TM gap above band 2 of a square photonic crystal of square rods, with plane group p4mm

Light in the plane of an infinite crystal obeys −∇²E = (2πν)² εE, for the field perpendicular to the plane, where ν is 1 over the vacuum wavelength. The cell is spanned by perpendicular vectors of length 1. With centres in fractional coordinates, ε = 9 in a square of side 0.36 (parallel to the axes) centred at (0, 0); ε = 9 in a square of side 0.18 (parallel to the axes) centred at (1/2, 1/2); and ε = 1 elsewhere. Bound max ν₂(k) and min ν₃(k) over the Brillouin zone.

Bounds, including that on |k|, are rounded outwards (lower ones down, upper ones up). So are the percentages that bound gap/midgap, which come from the printed bounds on ν.

Wave vectors are listed in the reciprocal basis, so exp(2πi G·r) is periodic for integers G = (h, j), and |G|² = h² + j². The squares fill f = 0.36² ≈ 0.1296 and 0.18² ≈ 0.03240 of the cell. So ε has mean 2.296 and Fourier coefficients 8 × Σ f F S, where F is the product of sin x/x at x = π × side × each Cartesian component of G, and S is the mean of exp(−2πi G·r) over the centres. These are the first few, with each entry calculated from unrounded values:

G | G² | F | S | coefficient
(1, 0) | 1 | 0.800, 0.948 | 1, −1 | 0.584
(1, 1) | 2 | 0.640, 0.898 | 1, 1 | 0.896
(2, 0) | 4 | 0.341, 0.800 | 1, 1 | 0.561
(2, 1) | 5 | 0.273, 0.758 | 1, −1 | 0.086
(2, 2) | 8 | 0.116, 0.640 | 1, 1 | 0.286
(3, 0) | 9 | −0.073, 0.585 | 1, −1 | −0.228
(3, 1) | 10 | −0.059, 0.554 | 1, 1 | 0.083

Write [g] for a function's matrix in the kept plane waves. Ritz's method, with [ε], gives upper bounds. By Cauchy–Schwarz, multiplication by a positive g is at least the operator that is [1/g]⁻¹ on those waves and 0 on the rest. Apply that to g = c − ε, with a constant c > 9. The omitted waves then decouple and see ε = c. So replacing [ε] by c − [1/g]⁻¹ gives lower bounds, so long as each omitted wave has |k + G|² ≥ cν².

For example, at k = (1/2, 0) keep the two waves with |k + G|² = 0.25, the next having 1.25. The better standing wave puts 0.1620 + 0.0730 of its square in the squares, so its Ritz value is ν² ≈ 0.25/(0.2350×9 + 0.7650×1), and ν₁ ≤ 0.295. For ν = 0.255, c ≈ 19.22, and the replacement's larger eigenvalue is c − 1/(0.2350×0.097847 + 0.7650×0.054885) ≈ 3.831, at most |k|²/ν² ≈ 3.845. So ν₁ ≥ 0.255 there.

Symmetry and time reversal leave 1/8 of the zone, a triangle with corners Γ = (0, 0), X = (1/2, 0) and M = (1/2, 1/2). There |k| ≤ 0.708, so c = (least omitted |G| − 0.708)²/0.67², rounded down, serves up to ν = 0.67. Where a coarse search puts the edges:

waves | next G² | c | ν₂ at Γ | ν₃ at M | time
13 | 5 | 5.2 | ≤ 0.495, no lower bound | ≤ 0.570, no lower bound | 4 ms
45 | 16 | 24.1 | [0.461, 0.473] | [0.527, 0.542] | 11 ms
137 | 45 | 80.2 | [0.4695, 0.4712] | [0.5375, 0.5394] | 45 ms
349 | 113 | 219 | [0.47068, 0.47101] | [0.53874, 0.53915] | 0.4 s

With 349 waves, the symmetry points and corners have:

k | vacuum ν² | ν₂ | ν₃
Γ | 0, 1 (×4) | [0.470, 0.472] | [0.616, 0.617]
X | 1/4 (×2), 5/4 (×4) | [0.365, 0.366] | [0.624, 0.626]
M | 1/2 (×4) | [0.460, 0.461] | [0.538, 0.540]

The quadratic form is convex in k. So on a triangle, the top Ritz value in the centre's two lowest states is greatest at a corner, and bounds ν₂ from above. Five triangles give ν₂ ≤ 0.4876:

corners | its ν there
Γ, (1/4, 0), (1/8, 1/8) | 0.4847, 0.4513, 0.4613
(1/8, 1/8), (1/4, 0), (1/4, 1/4) | 0.4623, 0.4473, 0.4393
(1/4, 0), X, (1/4, 1/4) | 0.4408, 0.3855, 0.4586
(1/4, 1/4), X, (1/2, 1/4) | 0.4688, 0.3735, 0.4072
(1/4, 1/4), (1/2, 1/4), M | 0.4453, 0.4165, 0.4876

For ν₃, take the lower-bound form, replace it by its tangent in k at the centre, and add a large penalty, of rank two, on its own two lowest states there. The least eigenvalue is then at most ν₃², and concave in k, so it's least at a corner. Five triangles give ν₃ ≥ 0.5247:

corners | its ν there
Γ, X, (1/4, 1/4) | 0.5779, 0.6001, 0.5596
(1/4, 1/4), X, (1/2, 1/4) | 0.5462, 0.6171, 0.5731
(1/4, 1/4), (1/2, 1/4), (3/8, 3/8) | 0.5670, 0.5637, 0.5431
(3/8, 3/8), (1/2, 1/4), (1/2, 3/8) | 0.5369, 0.5730, 0.5478
(3/8, 3/8), (1/2, 3/8), M | 0.5446, 0.5456, 0.5247

Now bisect the worst cell repeatedly, each half keeping its parent's bound if that is better.

triangles | max ν₂ ≤ | min ν₃ ≥ | gap/midgap ≥ | time
1 + 1 | 0.5408 | 0.4452 | not proved | 88 ms
5 + 5 | 0.4876 | 0.5247 | 7.3% | 0.6 s
20 + 20 | 0.4711 | 0.5387 | 13.3% | 2.3 s

So 0.4711 < ν < 0.5387 has no TM mode. Conversely ν₂ ≥ 0.47068 at Γ and ν₃ ≤ 0.53915 at M, which encloses both edges and limits the ratio to 13.6%. Before rounding, the cutoff's uncertainty in those two levels makes up 97% of the enclosures' combined width. Those two Ritz states hold 83% and 63% of their electric energy where ε = 9.

TE modes fill this gap: band 2 runs from below 0.449 at X to above 0.631 at Γ.

With 145 waves and other sizes:

side | max ν₂ | min ν₃
0.33, 0.15 | [0.501, 0.505] | [0.570, 0.573]
0.35, 0.17 | [0.478, 0.481] | [0.547, 0.551]
0.37, 0.19 | [0.459, 0.463] | [0.526, 0.529]
0.39, 0.21 | [0.442, 0.446] | [0.505, 0.508]

Raising ε anywhere lowers every frequency, so 0.481 < ν < 0.526 stays free of TM modes even if each side errs independently by up to 0.01.